A donor with three different masses

The masses along x, y and z are 1, 1.25 and 5/3. In effective atomic units H = ½p_x² + 0.4p_y² + 0.3p_z² − 1/r. Enclose E, the second level with odd parity under x → −x, odd parity under y → −y and even parity under z → −z, in the 3D continuum.

Bounds are rounded outwards (lower ones down, upper ones up). Gaps and percentages come from the printed numbers.

Lowering every inverse mass to 0.6 leaves a Coulomb level with n = 4, so E ≥ −1/(2·0.6·4²) ≥ −0.05209.

To prove E ≥ ε, show that H − ε has at most one negative eigenvalue. For a share t of the kinetic energy, write H − ε = [t(p² + λ²)/2 − 1/r] + W. The bracket is diagonal in the Sturmians, which are Coulomb functions with the common exponent λ and ⟨1/r⟩ = 1. Its entries are tλn − 1, with n = radial nodes + ℓ + 1, so only the first few are negative. W is a sum of squares ‖Xψ‖². Projecting each Xψ on a few Sturmians can only lower it, and leaves a finite matrix (Bazley–Fox).

Take t = 0.6, λ = 0.39 and ε = −0.04564, so that W = 0.2p_x² + 0.1p_y² + 0.00001. Drop the last term, which is positive. Let c₁ to c₅ be ψ's coefficients on (nℓ, abs(m)) = (3d, 2), (4d, 2), (5d, 2), (5g, 4), (5g, 2). The bracket is nonnegative on all others, and on these it gives
  −0.298c₁² − 0.064c₂² + 0.17c₃² + 0.17c₄² + 0.17c₅².
Projected on n ≤ 4, the term in p_x² adds
  0.09360(c₁ + (√6/12)c₂ − (√21/42)c₃ − (5/8)c₄ + (5√7/56)c₅)²
  + 0.05850(c₂ + (√14/7)c₃ + (√6/12)c₄ − (√42/84)c₅)²
  + 0.03900(c₃)²
  + 0.03900(c₄)²
  + 0.03900(c₅)².
The term in p_y² adds
  0.04680(c₁ + (√6/12)c₂ − (√21/42)c₃ + (5/8)c₄ + (5√7/56)c₅)²
  + 0.02925(c₂ + (√14/7)c₃ − (√6/12)c₄ − (√42/84)c₅)²
  + 0.01950(c₃)²
  + 0.01950(c₄)²
  + 0.01950(c₅)².
The sum has the diagonal −0.158, 0.0296, 0.255, 0.287, 0.237. Eliminating c₅ down to c₁ gives the pivots 0.237, 0.287, 0.255, 0.022, −0.209. With only one negative pivot, E ≥ −0.04564.

Now every square is projected on n ≤ N + 1 and ℓ ≤ max ℓ + 1. The upper bound is Rayleigh–Ritz's on n ≤ N, with its own λ, and both are checked in interval arithmetic.
N | max ℓ | functions | λ | t | lower | upper | gap/binding | seconds, given λ
4 | 3 | 2 | 0.35 | 0.59 | −0.03762 | −0.03640 | 0.033 | 0.02
5 | 4 | 5 | 0.35 | 0.59 | −0.03728 | −0.03651 | 0.021 | 0.02
7 | 6 | 14 | 0.35 | 0.59 | −0.036955 | −0.036903 | 0.0014 | 0.02
9 | 8 | 30 | 0.4 | 0.46 | −0.0369236 | −0.03691702 | 1.8e-4 | 0.03
12 | 11 | 70 | 0.5 | 0.29 | −0.03691820 | −0.036917855 | 9.3e-6 | 0.03
16 | 12 | 154 | 0.6 | 0.2 | −0.036917920 | −0.036917901 | 5.1e-7 | 0.05
The binding energy obeys 0.036917901 ≤ −E ≤ 0.036917920, and relative gaps use its lower end. The earlier lower bounds fall short of the best upper one by 41% (heaviest mass) and 24% (the worked projection).

At N = 9 and ε = −0.0369236, W = 0.27p_x² + 0.17p_y² + 0.07p_z² + 0.0001236. Without the term in p_x², the bound is −0.052; without p_y², the bound is −0.0465; without p_z², the bound is −0.0384.

Keeping only the lowest angular momenta, at N = 9 and the same λ, with t searched afresh:
max ℓ | its weight in ψ at N = 16 (uncertified) | lower | upper
2 | 0.9877 | −0.03752 | −0.03645
4 | 0.0120 | −0.036931 | −0.036903
6 | 2.1e-4 | −0.0369237 | −0.0369168

The best Ritz function's moments (uncertified) are ⟨1/r⟩ ≈ 0.0738, ⟨x²⟩ ≈ 160, ⟨y²⟩ ≈ 151, ⟨z²⟩ ≈ 48.8, ⟨p_x²⟩ ≈ 0.0324, ⟨p_y²⟩ ≈ 0.0389 and ⟨p_z²⟩ ≈ 0.0171.

Other levels, bounded the same way:
sector | level | lower | upper | level − E ≥ | ≤
even in x, even in y, even in z | 1 | −0.634746 | −0.634688 | −0.597829 | −0.597770
even in x, even in y, odd in z | 1 | −0.176213 | −0.176195 | −0.139296 | −0.139277
even in x, odd in y, even in z | 1 | −0.157549 | −0.157539 | −0.120632 | −0.120621
odd in x, odd in y, even in z | 1 | −0.065375 | −0.065373 | −0.028458 | −0.028455

Varying the mass along z:
mass along z | binding at least | at most
0.5 | 0.030848 | 0.030849
7/6 | 0.035122 | 0.035123
5/3 | 0.036917 | 0.036918
7/3 | 0.038710 | 0.038711